Casimir inequalities for the spin-½ Heisenberg chain of edge-sharing pentagons

Each cell n ∈ ℤ has spins aₙ, bₙ and cₙ of length ½ (ħ = 1), and

H = Σₙ [aₙ·bₙ₊₁ + bₙ·cₙ + cₙ·aₙ₊₁ + aₙ·bₙ].

Bound the ground-state energy per cell, e, in exact rationals by adding angular momenta.

Bounds and percentage ranges are rounded outwards (lower ends down, upper ends up), but a fraction's decimal after ≈ is rounded to the nearest. The gap and percentages come from the printed bounds.

Averaged over n, let x = ⟨aₙ·bₙ₊₁⟩, y = ⟨bₙ·cₙ + cₙ·aₙ₊₁⟩/2 and z = ⟨aₙ·bₙ⟩, so that e = x + 2y + z. A block here is two groups of spins, with one coupling inside each and one between them. The pairs in a group of total length A add up to [A(A + 1) − Σs(s + 1)]/2, and groups of lengths A ≥ B have a scalar product in [−B(A + 1), AB]. A block's lowest level, averaged over its images under the lattice's symmetries, is a linear inequality on the means, and a linear program combines these.

Single bonds give x ≥ −3/4, y ≥ −3/4 and z ≥ −3/4, so e ≥ −3/4 − 3/2 − 3/4 = −3.

Blocks of three spins:
- a₁·(b₁ + b₂) ≥ −½×(1 + 1), so x + z ≥ −1 (the last optimum had −3/2).
- c₁·(b₁ + a₂) ≥ −½×(1 + 1), so y ≥ −1/2 (was −3/4).
Then e = (x + z) + 2y ≥ −1 − 1 = −2. An optimal point is x = −1/2, y = −1/2, z = −1/2.

Blocks of four spins:
- b₂·(a₁ + a₂ + c₂) ≥ −½×(3/2 + 1), so x + y + z ≥ −5/4 (was −3/2).
Then e = (x + y + z) + y ≥ −5/4 − 1/2 = −7/4 = −1.75. An optimal point is x = −1/4, y = −1/2, z = −1/2. Such blocks of five or six gain nothing in x, y and z alone.

Bring in the uncoupled p = ⟨aₙ·cₙ + cₙ·bₙ₊₁⟩/2 and q = ⟨aₙ·aₙ₊₁ + bₙ·bₙ₊₁⟩/2, which must cancel in the end:
- b₂·(a₁ + c₂) ≥ −½×(1 + 1), so x + y ≥ −1.
- With a₂ + b₂ of length 0 or 1, (a₂ + b₂)·(a₁ + c₁ + c₂ + b₃) + 3 a₂·b₂ is at least 0 − 9/4 = −9/4 or −3 + 3/4 = −9/4, so 2x + 2y + 3z + 2p + 2q ≥ −9/4.
- With c₁ + a₂ of length 0 or 1, −2 a₁·(c₁ + a₂) + c₁·a₂ is at least 0 − 3/4 = −3/4 or −1 + 1/4 = −3/4, so y − 2p − 2q ≥ −3/4.
Then e = (1/3)(x + y) + (1/3)(2x + 2y + 3z + 2p + 2q) + (2/3)y + (1/3)(y − 2p − 2q) ≥ −1/3 − 3/4 − 1/3 − 1/4 = −5/3 ≈ −1.6667. An optimal point is x = −1/2, y = −1/2, z = −1/6, p = −1/12, q = 5/24.

Bring in the uncoupled r = ⟨aₙ·cₙ₊₁ + cₙ·bₙ₊₂⟩/2, which must cancel in the end:
- With a₁ + a₂ + c₂ of length ½ or 3/2, 3 b₂·(a₁ + a₂ + c₂) + a₁·a₂ + a₁·c₂ + a₂·c₂ is at least −9/4 − 3/4 = −3 or −15/4 + 3/4 = −3, so 3x + 3y + 3z + p + q + r ≥ −3.
- a₁·c₂ ≤ ½×½, so r ≤ 1/4.
Then e = (1/3)(3x + 3y + 3z + p + q + r) + (5/6)y + (1/6)(y − 2p − 2q) − (1/3)r ≥ −1 − 5/12 − 1/8 − 1/12 = −13/8 = −1.625. An optimal point is x = −1/2, y = −1/2, z = −1/8, p = 0, q = 1/8, r = 1/4.

All two-group blocks of up to six among nine consecutive spins (ordered a₁, b₁, c₁, a₂, …), with 16 unknowns, give e ≥ −1.6135 from 15 inequalities, a separate certificate that is not printed. The uncoupled p, q and r were picked with hindsight, by trying subsets of the means in this program's certificate.

From above, take products of blocks in which two groups at full length are coupled to their least total spin. The projection theorem gives the moments, and a bond between blocks has their product. Periods of 1, 2 and 3 cells were searched.
- Single spins, repeated every three cells: point a₁, c₁, b₂, a₃, b₃ up and b₁, a₂, c₂, c₃ down. Then x = (1/4 − 2×1/4)/3 = −1/12, y = −1/4 and z = (−2×1/4 + 1/4)/3 = −1/12, so e ≤ −2/3 ≈ −0.6667.
- Pairs, repeated every two cells: couple a₁ with b₁ to a singlet, so that ⟨a₁·b₁⟩ = −3/4; likewise c₁ with a₂; likewise b₂ with c₂. Then x = 0, y = (2×0 − 2×3/4)/4 = −3/8 and z = (−3/4 + 0)/2 = −3/8, so e ≤ −9/8 = −1.125.
- Up to five spins: nothing lower was found.

Numerically, weighted clusters of 13 spins certify e ≥ −1.455 (0.5 s for the best cluster tried), and a matrix-product state of bond dimension 32 certifies e ≤ −1.401 (2 s). The gap between the rational bounds −1.6135 (from all two-group blocks) and −9/8 is 0.489, about 35% of |e| ≈ 1.401. By the numerical bounds, the rational lower bound's own error is 32 to 44% of that gap.

The matrix-product state has x = −0.377, y = −0.428, z = −0.168, p = 0.042, q = 0.029 and r = 0.162 (uncertified). Its excess over −13/8 is the sum of each inequality's slack times its multiplier:

inequality | slack | multiplier | product
3x + 3y + 3z + p + q + r ≥ −3 | 0.314 | 1/3 | 0.105
y ≥ −1/2 | 0.072 | 5/6 | 0.060
y − 2p − 2q ≥ −3/4 | 0.180 | 1/6 | 0.030
r ≤ 1/4 | 0.088 | 1/3 | 0.029

These products, from the rounded means, add up to 0.224.

With coupling J on the z bonds, e = x + 2y + Jz. Keep to coupled pairs. Other blocks then matter too:
- b₁·(a₁ + c₁) ≥ −½×(1 + 1), so y + z ≥ −1.

J | optimal x, y, z | e ≥
0 to 1 | −1/2, −1/2, −1/4 | −3/2 − (1/4)J
1 to 2 | −1/4, −1/2, −1/2 | −5/4 − (1/2)J
2 to 4 | −1/4, −1/4, −3/4 | −3/4 − (3/4)J